A strict-correlation bound on the ground state of four electrons hopping on 12 sites of a square lattice

A finite lattice model has four spin-polarized electrons, at most one per site. The sites are A (0,0), B (1,0), C (0,1), D (1,1), E (2,1), F (0,2), G (1,2), H (2,2), J (3,2), K (0,3), L (1,3), M (2,3):

  A B
  C D E
  F G H J
  K L M

The softened Coulomb pair energy 300/√(r² + 4) is rounded to w = 134, 122, 106, 100, 87, 83, 80, 73 at squared distances r² = 1, 2, 4, 5, 8, 9, 10, 13. A neutralizing background, −(1/3)Σ_j w_ij, gives the rounded site energies v = A −364, B −383, C −408, D −436, E −411, F −414, G −445, H −424, J −362, K −377, L −405, M −388. With n_i counting the particles on site i, the Hamiltonian is Ĥ = T + Σ v_i n_i + W, where W is the total repulsion and T hops with amplitude −t = −20 along the bonds AB, AC, BD, CD, CF, DE, DG, EH, FG, FK, GH, GL, HJ, HM, KL, LM. E₀ is its lowest eigenvalue.

Bounds are rounded outwards (lower ones down, upper ones up). Gaps come from the printed numbers.

The pair energies are
    B   C   D   E   F   G   H   J   K   L   M
A 134 134 122 100 106 100  87  73  83  80  73
B     122 134 122 100 106 100  87  80  83  80
C         134 106 134 122 100  80 106 100  87
D             134 122 134 122 100 100 106 100
E                 100 122 134 122  87 100 106
F                     134 106  83 134 122 100
G                         134 106 122 134 122
H                             134 100 122 134
J                                  80 100 122
K                                     134 106
L                                         134

Upper bounds. Without hopping, a best configuration (list of occupied sites) is BCHL, with repulsion 122 + 100 + 83 + 100 + 100 + 122 = 627 and site energy −1620, so E₀ ≤ −993. A trial vector from diagonalizing 495 states gives E₀ ≤ −1118.18, with ⟨n⟩ = A 0.41, B 0.40, C 0.23, D 0.30, E 0.32, F 0.44, G 0.24, H 0.45, J 0.11, K 0.24, L 0.44, M 0.41 (rounding makes them total 3.99). Gaps are relative to the 125.18 that hopping gains.

Lower bounds. For any potential u, Ĥ = (T + Σ (v_i + u_i) n_i) + (W − Σ u_i n_i). The first part describes free fermions, and is at least the sum of its lowest filled levels, which are rounded down here. The second is classical, and is at least its minimum over the 495 configurations.
1. Take u = 0. The filled levels sum to −485.10 − 449.10 − 441.64 − 423.27 = −1799.11. The classical minimum is 537, at ABJK (tied with AJKM). So E₀ ≥ −1262.11 (gap 115%).
2. Take u = −v, which leaves bare hopping. The filled levels sum to −59.69 − 38.84 − 31.42 − 14.85 = −144.80. The classical minimum is 627 − 1620 = −993, at BCHL (tied with BFHL). So E₀ ≥ −1137.80 (gap 16%).
3. Take the mean field of the trial occupations, Σ_{j≠i} w_ij ⟨n_j⟩, rounded and shifted: u = (0, 19, 69, 85, 54, 43, 104, 48, 32, 37, 36, 21). The filled levels sum to −418.51 − 399.50 − 392.25 − 380.21 = −1590.47. The classical minimum is 616 − 242 = 374, at CGJK. So E₀ ≥ −1216.47 (gap 79%).
4. Maximize over u, which is Kohn–Sham theory with the strictly correlated functional, and round: u = (5, 23, 50, 80, 51, 56, 90, 64, 0, 24, 49, 32). The filled levels sum to −416.88 − 397.09 − 388.91 − 372.65 = −1575.53. The classical minimum is 614 − 173 = 441, at ADHK (tied with 11 others). So E₀ ≥ −1134.53 (gap 13%).

Before u is rounded, mixtures of the free ground states and of the classical minima share one density, A 0.41, B 0.39, C 0.28, D 0.32, E 0.31, F 0.42, G 0.26, H 0.43, J 0.14, K 0.24, L 0.42, M 0.37 (uncertified; rounding makes them total 3.99). The determinant of the filled levels is itself a trial state, with energy at most −1113.9. The gap of 16.35 has two sources: the trial vector lies 2.92 above step 4's sum of levels and 13.43 above its classical minimum. Eight of the vector's likeliest configurations are
configuration | repulsion W | Σu | W − Σu above its minimum | probability
BFHL | 100 + 100 + 83 + 106 + 122 + 122 = 633 | 192 | 0 | 0.036
AFHL | 106 + 87 + 80 + 106 + 122 + 122 = 623 | 174 | 8 | 0.027
AEFM | 100 + 106 + 73 + 100 + 106 + 100 = 585 | 144 | 0 | 0.026
BEFM | 122 + 100 + 80 + 100 + 106 + 100 = 608 | 162 | 5 | 0.022
BFHM | 100 + 100 + 80 + 106 + 100 + 134 = 620 | 175 | 4 | 0.022
BEFL | 122 + 100 + 83 + 100 + 100 + 122 = 627 | 179 | 7 | 0.020
BCHL | 122 + 100 + 83 + 100 + 100 + 122 = 627 | 186 | 0 | 0.020
AEFL | 100 + 106 + 80 + 100 + 100 + 122 = 608 | 161 | 6 | 0.020

Changing the hopping, with u optimized anew and each gap relative to that hopping's gain:
t | E₀ ≥, with u = 0 | E₀ ≥, best u | E₀ ≤ | gap
3 | −1185.6 | −1012.40 | −1003.88 | 78%
8 | −1201.7 | −1048.03 | −1034.83 | 32%
20 | −1262.2 | −1134.53 | −1118.18 | 13%
30 | −1322.4 | −1206.79 | −1189.42 | 8.8%
80 | −1662.7 | −1568.58 | −1549.47 | 3.4%
300 | −3248.7 | −3161.01 | −3140.88 | 0.94%